Gap of a valence-bond solid of spins 5/2 and 2

An infinite chain repeats the sites A, B, C, of spins 5/2, 2, 5/2. H = Σhᵢ has P(7/2) + 2P(9/2) on AB, 3P(7/2) + 2P(9/2) on BC and P(3) + 3P(4) + 2P(5) on CA, where P(J) projects two neighbours on total spin J. Bound the bulk gap Δ.

All bounds are rounded outwards (lower ones down, upper ones up). The percentage width comes from the printed bounds, as does the percentage after “at least”, which is rounded down.

The ground state Ω has n = 2, 2, 3 spin-½ singlets on AB, BC, CA, which caps J at 5/2, 5/2, 2, and is unique by the AKLT argument. With x = Sᵢ·Sᵢ₊₁:
AB: J = 1/2, 3/2, 5/2, 7/2, 9/2 has x = −7, −11/2, −3, 1/2, 5, so h = −(x + 7)(2x + 11)(x + 3)(22x − 155)/45360
BC: J = 1/2, 3/2, 5/2, 7/2, 9/2 has x = −7, −11/2, −3, 1/2, 5, so h = −(x + 7)(2x + 11)(x + 3)(86x − 475)/45360
CA: J = 0, 1, 2, 3, 4, 5 has x = −35/4, −31/4, −23/4, −11/4, 5/4, 25/4, so h = (4x + 35)(4x + 31)(4x + 23)(16x² − 264x + 1169)/11612160

Upper bounds. The single mode ΣuᵢSᵢᶻΩ is orthogonal to Ω. Sᵢᶻ raises a bond's total spin J by at most 1, so the bond costs K|uᵢ − uᵢ₊₁|², with K the product of the top J's probability, the mean squared matrix element and the first penalty. Correlations are ⟨SᵢᶻSⱼᶻ⟩ = (Sᵢ+1)(Sⱼ+1)/3 times −n/(n+2) for each bond between.
bond | J: probability | squared element | K | −n/(n+2)
AB | 1/2: 3/10, 3/2: 21/50, 5/2: 7/25 | 5/2 → 7/2: 6/7 | 6/25 | −1/2
BC | 1/2: 3/10, 3/2: 21/50, 5/2: 7/25 | 5/2 → 7/2: 6/7 | 18/25 | −1/2
CA | 0: 2/9, 1: 7/15, 2: 14/45 | 2 → 3: 27/20 | 21/50 | −3/5
For uᵢ = (−1)ⁱ a cell has energy 138/25 and squared norm 563/17, so Δ ≤ 0.167. Multiplying uᵢ by 3, 1, 0 on A, B, C changes these to 417/50 and 4219/68, so Δ ≤ 0.135. Optimizing a plane wave that alters Ω's matrix-product tensors on 1, 2, 3 sites (23, 117, 602 parameters, 2 s) gives Δ ≤ 0.135, 0.106, 0.101 at a phase per cell of π. On 2 sites, waves with Sᶻ = 0, 1, 2 give 0.106, 0.106, 0.295.

On three sites the penalized spins of the two bonds overlap by 6j symbols. The lowest sectors of h₁ + h₂ with several states in which both bonds can be penalized:
sites | total spin | bond spins | overlaps | least nonzero level
ABC | 1 | 7/2 × 7/2 | [[1/7]] | 49E² − 196E + 144 = 0, E = (14 − 2√13)/7
ABC | 2 | 7/2,9/2 × 7/2,9/2 | [[17/45,2√5/63], [2√5/63,1/126]] | 0.7951
ABC | 3 | 7/2,9/2 × 7/2,9/2 | [[38/63,4√11/63], [4√11/63,5/126]] | 0.4731
ABC | 4 | 7/2,9/2 × 7/2,9/2 | [[2/3,4√5/21], [4√5/21,5/42]] | (7E − 15)(3087E³ − 18081E² + 23485E − 3267) = 0, E = 0.1578
BCA | 1 | 7/2 × 3 | [[√70/35]] | 35E² − 140E + 99 = 0, E = (70 − √1435)/35
BCA | 2 | 7/2,9/2 × 3,4 | [[22√7/105,8√5/105], [√35/42,1/42]] | 0.5732
BCA | 3 | 7/2,9/2 × 3,4,5 | [[29√210/630,13√2/42,√33/63], [√2310/126,√22/42,√3/126]] | 0.1803
BCA | 4 | 7/2,9/2 × 3,4,5 | [[√154/42,3√10/14,√35/21], [√770/42,3√2/14,√7/42]] | 3087E⁴ − 33957E³ + 125608E² − 189063E + 97515 = 0, E = 1.148
CAB | 1 | 3 × 7/2 | [[√70/35]] | 35E² − 70E + 33 = 0, E = (35 − √70)/35
CAB | 2 | 3,4 × 7/2,9/2 | [[22√7/105,√35/42], [8√5/105,1/42]] | 0.4154
CAB | 3 | 3,4,5 × 7/2,9/2 | [[29√210/630,√2310/126], [13√2/42,√22/42], [√33/63,√3/126]] | 0.1261
CAB | 4 | 3,4,5 × 7/2,9/2 | [[√154/42,√770/42], [3√10/14,3√2/14], [√35/21,√7/42]] | 3087E⁴ − 27783E³ + 86240E² − 108129E + 44055 = 0, E = 0.7877
Over all sectors, listed or not, the nonzero levels are at least 0.1577 on ABC; 0.1802 on BCA; 0.126 on CAB. As H² ≥ Σ(hᵢ + hᵢ₊₁)² − Σhᵢ², and h² is at most its largest weight times h, H² ≥ γH holds with γ, set by CA, equal to 0.1802 + 0.126 − 3, which is not positive.

Lower bounds. Let εₘ be the least nonzero level of m consecutive terms with open ends. Terms more than 1 apart commute, so their products are ≥ 0, and ‖h‖ ≤ 3. Squaring the block and adding its translates, as Knabe did, then gives Δ ≥ (mεₘ − 3)/(m − 1), which no length below makes positive. More flexibly, a semidefinite program makes Σᵢⱼhᵢhⱼ/(m − |i − j|) − γΣhᵢ/m + Y⊗1 − 1⊗Y ≥ 0 on the block, where Y acts on the excited states of m − 1 terms, within each total spin. Over all translates Y cancels and only distant products are missing, so H² ≥ γH and Δ ≥ γ.
m | largest matrix | εₘ ≥ | its total spin and sites | unknowns in Y | γ | seconds
2 | 5 | 0.1260 | 3, CAB | 7 | fails (≈ −1.2) | 0.09
3 | 22 | 0.1258 | 3/2, CABC | 139 | fails (≈ −0.090) | 0.4
4 | 105 | 0.1238 | 7/2, ABCAB | 2958 | 0.0799 | 11
5 | 470 | 0.1209 | 2, CABCAB | – | not run | 2

What mattered at m = 4. Each version of that inequality is limited by a worst block state (uncertified), whose products at distance 0, 1, … add up to about the best γ, in units of its energy. With Y = 0 it has 12, 43, 36, 9% of its energy on successive terms, whereas Y forces equal shares, on average over where the block starts.
version | % of its energy in the leading parts of h | products by distance | γ
Y = 0 | CA(3): 38, AB(7/2): 33, BC(7/2): 19, CA(4): 4, the rest: 6 | 1.508, −1.957, 0.212, 0.002 | none
no products beyond distance 1 | CA(3): 31, AB(7/2): 30, BC(7/2): 21, CA(4): 6, the rest: 12 | 1.675, −2.024 | none
full | CA(3): 41, AB(7/2): 39, BC(7/2): 14, CA(4): 2, the rest: 4 | 1.3774, −1.5033, 0.1997, 0.0062 | 0.0799

So 0.0799 ≤ Δ ≤ 0.101, a width of 21% of the upper bound. The bound from the best explicit u above is too high by at least 33%.